Rydberg blockade on a 21-site fragment of the body-centred cubic lattice, at detuning Δ = 2

Among 21 atoms, the blockaded pairs are 1–2, 1–3, 2–4, 3–4, 4–7, 4–8, 4–9, 4–10, 5–11, 5–12, 6–12, 6–13, 7–11, 7–12, 7–14, 8–12, 8–13, 8–14, 9–14, 10–14, 11–15, 12–15, 12–16, 13–16, 14–15, 14–16, 15–17, 15–18, 16–18, 16–19, 17–20, 18–20, 18–21, 19–21. No such pair may be doubly excited. In units of half the Rabi frequency, H = −Σ σˣᵢ − Δk on the allowed configurations, where k counts excited atoms and Δ = 2. Bound the lowest energy E₀.

Bounds, including those on Hψ/ψ, ⟨k⟩ and the cliques' levels, are rounded outwards (lower ones down, upper ones up). Widths come from the printed bounds.

Keeping the blockade only inside the cliques {1,2}, {3}, {4,10}, {5,11}, {6,12}, {7,14}, {8,13}, {9}, {15,17}, {16,18}, {19,21}, {20} enlarges the space, which can only lower the energy. Each clique is then a superatom whose drive grows as √size, with lowest level −(2 + √(4 + 4×2))/2 > −2.733 and −(2 + √(4 + 4×1))/2 > −2.415, so E₀ ≥ −9×2.733 − 3×2.415 = −31.842.

Off-diagonal elements are ≤ 0, so E₀ ≥ min Hψ/ψ for any ψ > 0 (Barta). The N(k) configurations with k excitations leave at most F(k) atoms free to be excited. Take ψ = 1.52ᵏ. Then Hψ/ψ (last column) is lowest for an excited set that leaves the most free:
k | N | such a set | its free atoms | F | −k/1.52 − 2k − 1.52F ≥
0 | 1 | {} | {1…21} | 21 | −31.92
1 | 21 | {1} | {4…21} | 18 | −30.02
2 | 176 | {2,3} | {5…21} | 17 | −31.16
3 | 784 | {2,3,9} | {5,6,7,8,10,11,12,13,15…21} | 15 | −30.78
4 | 2080 | {2,3,9,10} | {5,6,7,8,11,12,13,15…21} | 14 | −31.92
5 | 3487 | {2,3,5,7,9} | {6,8,10,13,15…21} | 11 | −30.01
6 | 3832 | {2,3,5,7,9,10} | {6,8,13,15…21} | 10 | −31.15
7 | 2841 | {2,3,5…9} | {10,15…21} | 8 | −30.77
8 | 1452 | {2,3,5…10} | {15…21} | 7 | −31.91
9 | 509 | {2,3,5…10,15} | {16,19,20,21} | 4 | −30.01
10 | 117 | {2,3,5…10,15,20} | {16,19,21} | 3 | −31.14
11 | 16 | {2,3,5…10,15,16,20} | {21} | 1 | −30.76
12 | 1 | {2,3,5…10,15,16,20,21} | {} | 0 | −31.9
So this ψ gives E₀ ≥ −31.92. From above, ψ = 3ᵏ weights the rows by N×9ᵏ, mostly k = 8 (4.3%), k = 9 (13.4%), k = 10 (27.8%), k = 11 (34.2%) and k = 12 (19.2%). The unrounded weights give ⟨k⟩ ≥ 10.473, so E₀ ≤ −(2 + 2/3)⟨k⟩ ≤ −27.92.

Now let ψ be any function of k. Barta gives E₀ ≥ −30.9 if every ratio r(k) = ψ(k+1)/ψ(k) has F(k)r(k) ≤ 30.9 − 2k − k/r(k−1). Rounding each down:
  r(0) = 30.9/21 → 1.471
  r(1) = (30.9 − 2 − 1/1.471)/18 → 1.567
  r(2) = (30.9 − 4 − 2/1.567)/17 → 1.507
  r(3) = (30.9 − 6 − 3/1.507)/15 → 1.527
  r(4) = (30.9 − 8 − 4/1.527)/14 → 1.448
  r(5) = (30.9 − 10 − 5/1.448)/11 → 1.586
  r(6) = (30.9 − 12 − 6/1.586)/10 → 1.511
  r(7) = (30.9 − 14 − 7/1.511)/8 → 1.533
  r(8) = (30.9 − 16 − 8/1.533)/7 → 1.383
  r(9) = (30.9 − 18 − 9/1.383)/4 → 1.598
  r(10) = (30.9 − 20 − 10/1.598)/3 → 1.547
  r(11) = (30.9 − 22 − 11/1.547)/1 → 1.789
and finally 30.9 − 24 − 12/1.789 ≈ 0.19 ≥ 0. This is a tridiagonal eigenproblem with squared off-diagonals (k+1)F(k) = 21, 36, 51, 60, 70, 66, 70, 64, 63, 40, 33, 12. Rayleigh's upper bound replaces F(k) by its mean (k+1)N(k+1)/N(k), giving 21, 2²×176/21 ≈ 33.5, 3²×784/176 ≈ 40.1, 4²×2080/784 ≈ 42.4, 5²×3487/2080 ≈ 41.9, 6²×3832/3487 ≈ 39.6, 7²×2841/3832 ≈ 36.3, 8²×1452/2841 ≈ 32.7, 9²×509/1452 ≈ 28.4, 10²×117/509 ≈ 23.0, 11²×16/117 ≈ 16.5, 12²×1/16 ≈ 9.00.

Or each excited atom brings its own factor:
atoms | neighbours | factor | true occupation ≈
1 | 1: {2,3} | 0.74 | 0.003
2, 3 | 2: {1,4} | 1.96 | 0.85
5, 6 | 5: {11,12} | 1.96 | 0.85
9, 10 | 9: {4,14} | 1.96 | 0.85
17, 19 | 17: {15,20} | 0.74 | 0.003
20, 21 | 20: {17,18} | 1.96 | 0.85
11, 13 | 11: {5,7,15} | 0.74 | 0.0001
7, 8 | 7: {4,11,12,14} | 1.96 | 0.85
18 | 18: {15,16,20,21} | 0.74 | <0.0001
15, 16 | 15: {11,12,14,17,18} | 1.96 | 0.85
4 | 4: {2,3,7,8,9,10} | 0.74 | <0.0001
12 | 12: {5,6,7,8,15,16} | 0.74 | <0.0001
14 | 14: {7,8,9,10,15,16} | 0.74 | <0.0001
Of the 15,317 configurations, none is worse than the first of these three:
  none excited, all free: −9×0.74 − 12×1.96 ≥ −30.180
  {17,18,19} excited, {1…14} free: −6 − 3/0.74 − 6×0.74 − 8×1.96 ≥ −30.175
  {11,12,13,17,18,19} excited, {1,2,3,4,9,10,14} free: −12 − 6/0.74 − 3×0.74 − 4×1.96 ≥ −30.169
So E₀ ≥ −30.180, against −31.92 with one factor.

Barta's and Rayleigh's bounds, each optimized separately, with parameters counted after symmetry and widths relative to the 4.9966 that driving provably gains below −24:
  ψ(k), from the two tridiagonal eigenvalues (12 parameters): [−30.8907, −27.9317], 59%
  a factor per excited atom (13 parameters, 0.2 s): [−30.1372, −28.9953], 23%
  × a function of k (24 parameters, 0.2 s): [−29.5968, −28.9954], 12%
  × a factor per free atom (37 parameters, 3 s): [−29.0070, −28.9966], 0.21%
  × second-neighbour pair factors (63 parameters, 8 s): [−29.0012, −28.9966], 0.092%
  eigenvector (all 15,317 configurations): [−28.9967, −28.9966]

Elsewhere ψ(k) gives [−4.64, −4.35] at Δ = −4, [−15.40, −11.96] at Δ = 0 and [−240.61, −240.44] at Δ = 20. For large Δ the ends approach −12Δ − 12/Δ and −12Δ − 9.00/Δ.